A one-dimensional cluster A₃BC with contact forces

The real line holds three bosons A of mass 4, one particle B of mass 1 and one particle C of mass 2. H = Σpᵢ²/2mᵢ + Σgᵢⱼδ(xᵢ − xⱼ) over ten pairs (ħ = 1), where g(AA) = −3, g(AB) = −1, g(AC) = −1 and g(BC) = −1. Is A₃BC stable, and where is the bottom E of its spectrum?

Decimal bounds, including those on the margin of stability, are rounded outwards (lower ones down, upper ones up). Percentages come from the printed bounds.

A pair of reduced mass μ has the cusp exp(−κ|x|), with κ = −μg: κ(AA) = 3 × 2 = 6, κ(AB) = 1 × 4/5 = 4/5, κ(AC) = 1 × 4/3 = 4/3 and κ(BC) = 1 × 2/3 = 2/3. So A₂ is bound at −½ × 6 × 3 = −9, AB is bound at −½ × 4/5 × 1 = −2/5, AC is bound at −½ × 4/3 × 1 = −2/3 and BC is bound at −½ × 2/3 × 1 = −1/3.

Hall–Post: the internal kinetic energy is the sum of the pairs' relative ones with weights (mᵢ + mⱼ)/15, and each weight divides that pair's energy. That gives E ≥ −3 × 9/(8/15) − 3 × (2/5)/(1/3) − 3 × (2/3)/(2/5) − (1/3)/(1/5) = −7307/120 ≥ −60.8917.

Barta: E is at least the least Hψ/ψ of any positive ψ. The product ψ of the ten cusps cancels every δ, and decays in each gap at the rate a = Σκ of the pairs spanning it. With vᵢ = −∂ᵢ ln ψ/mᵢ, the ten orderings up to reflection have
ordering | a | v | Hψ/ψ = −Σ½mv² | probability, rounded to sum to 1
AAABC | 212/15, 244/15, 32/5, 14/3 | −53/15, −8/15, 37/15, 26/15, 7/3 | −3349/75 | 0.1450
AAACB | 212/15, 244/15, 32/5, 46/15 | −53/15, −8/15, 37/15, 5/3, 46/15 | −3389/75 | 0.2207
AABAC | 212/15, 244/15, 242/15, 14/3 | −53/15, −8/15, 2/15, 43/15, 7/3 | −3557/75 | 0.0575
AABCA | 212/15, 244/15, 242/15, 212/15 | −53/15, −8/15, 2/15, 1, 53/15 | −11591/225 | 0.0190
AACAB | 212/15, 244/15, 78/5, 46/15 | −53/15, −8/15, 1/3, 47/15, 46/15 | −3749/75 | 0.0905
AACBA | 212/15, 244/15, 78/5, 212/15 | −53/15, −8/15, 1/3, 22/15, 53/15 | −3877/75 | 0.0197
ABAAC | 212/15, 78/5, 242/15, 14/3 | −53/15, −22/15, −2/15, 43/15, 7/3 | −1199/25 | 0.0600
ABACA | 212/15, 78/5, 242/15, 212/15 | −53/15, −22/15, −2/15, 1, 53/15 | −11711/225 | 0.0198
ACAAB | 212/15, 242/15, 78/5, 46/15 | −53/15, −1, 2/15, 47/15, 46/15 | −11327/225 | 0.0913
BAAAC | 46/15, 78/5, 242/15, 14/3 | −46/15, −47/15, −2/15, 43/15, 7/3 | −3469/75 | 0.2765
The least value, in ABACA, proves E ≥ −11711/225 ≥ −52.0489. The probabilities go as 1/Πa, and averaging with their unrounded values gives E ≤ −46.9886.

The v need not be a gradient. Squaring ∂ᵢ + mᵢvᵢ proves E ≥ −max Σ½mv² whenever the separation speeds of two neighbours, before and after their exchange, add up to at least −2g: 6 for AA, 2 for AB, 2 for AC and 2 for BC. The optimum rounds to this, with v reversed and negated in mirror images.
ordering | v | Σ½mv²
AAABC | −3.6, −0.6, 2.4, 1.95, 2.65 | 47.08375
AAACB | −3.59, −0.59, 2.41, 1.94, 3.24 | 47.101
AABAC | −3.54, −0.54, 0.28, 2.73, 2.56 | 47.145
AABCA | −3.45, −0.45, 0.24, 1.12, 3.29 | 47.1414
AACAB | −3.48, −0.48, 0.47, 2.94, 3.11 | 47.02575
AACBA | −3.43, −0.43, 0.37, 1.49, 3.32 | 47.19135
ABAAC | −3.47, −1.4, −0.22, 2.78, 2.54 | 47.067
ABACA | −3.37, −1.43, −0.12, 1.08, 3.32 | 46.97625
ACAAB | −3.36, −1, 0.05, 3.05, 3.11 | 47.02525
BAAAC | −3.09, −3.16, −0.16, 2.84, 2.48 | 47.07805
In BAAAC, for instance, BA has −0.07 + 2.07 = 2 with ABAAC, AA has 2 × 3 = 6 and AC has −0.36 + 2.36 = 2 with BAACA. Hence E ≥ −47.19135.

For an upper bound, let the rate in a gap depend freely on the two groups that it separates: a = 14.1 for A–A₂BC, 3.1 for B–A₃C, 5 for C–A₃B, 16.4 for A₂–ABC, 15.5 for AB–A₂C, 16.2 for AC–A₂B and 6.9 for BC–A₃.
ordering | probability, rounded to sum to 1 | v | Σ½mv² | contacts Σga
AAABC | 0.1342 | −3.525, −0.575, 2.375, 1.9, 2.5 | 44.85 | −42.3 − 49.2 − 6.9 − 5 = −103.4
AAACB | 0.2164 | −3.525, −0.575, 2.375, 1.9, 3.1 | 45.21 | −42.3 − 49.2 − 6.9 − 3.1 = −101.5
AABAC | 0.0572 | −3.525, −0.575, 0.2, 2.8, 2.5 | 47.46 | −42.3 − 16.4 − 16.2 − 5 = −79.9
AABCA | 0.0203 | −3.525, −0.575, 0.2, 1.05, 3.525 | 51.49 | −42.3 − 16.4 − 16.2 − 14.1 = −89
AACAB | 0.0963 | −3.525, −0.575, 0.45, 3.1, 3.1 | 49.74 | −42.3 − 16.4 − 15.5 − 3.1 = −77.3
AACBA | 0.0212 | −3.525, −0.575, 0.45, 1.4, 3.525 | 51.55 | −42.3 − 16.4 − 15.5 − 14.1 = −88.3
ABAAC | 0.0605 | −3.525, −1.4, −0.175, 2.8, 2.5 | 47.82 | −14.1 − 15.5 − 48.6 − 5 = −83.2
ABACA | 0.0214 | −3.525, −1.4, −0.175, 1.05, 3.525 | 51.85 | −14.1 − 15.5 − 16.2 − 14.1 = −59.9
ACAAB | 0.0975 | −3.525, −1.05, 0.175, 3.1, 3.1 | 50.04 | −14.1 − 16.2 − 46.5 − 3.1 = −79.9
BAAAC | 0.2750 | −3.1, −3.1, −0.175, 2.8, 2.5 | 46.02 | −3.1 − 46.5 − 48.6 − 5 = −103.2
The unrounded entries give E ≤ −47.0376, and sums of 3, 8 and 24 such functions, with identical particles told apart and then symmetrized, give −47.0442, −47.0505 and −47.0534 (2.2 s).

Against E ≤ −47.0534, relative gaps are 29% for Hall–Post, 11% for Barta and 0.052% for the unrounded v, whose bound is −47.0778 (40 ms). Uncertified, the optimum's multipliers (and the trial state) give probability 0.276 (0.275) to BAAAC, 0.208 (0.212) to AAACB and 0.127 (0.132) to AAABC, the trial state's three likeliest orderings, while ⟨δ⟩ is 8.22 (8.21) for AA, 2.46 (2.46) for AB, 3.59 (3.59) for AC and 2.04 (2.02) for BC.

The same bound on the fragments gives thresholds of at least −41.7585 for B + A₃C, at least −39.4872 for C + A₃B, −109/3 for BC + A₃, at least −14.4527 for A + A₂BC, at least −11.9865 for AB + A₂C, at least −11.2293 for AC + A₂B and at least −10.8518 for A₂ + ABC. So A₃BC is stable, by at least 5.2949, or about 11% of |E|.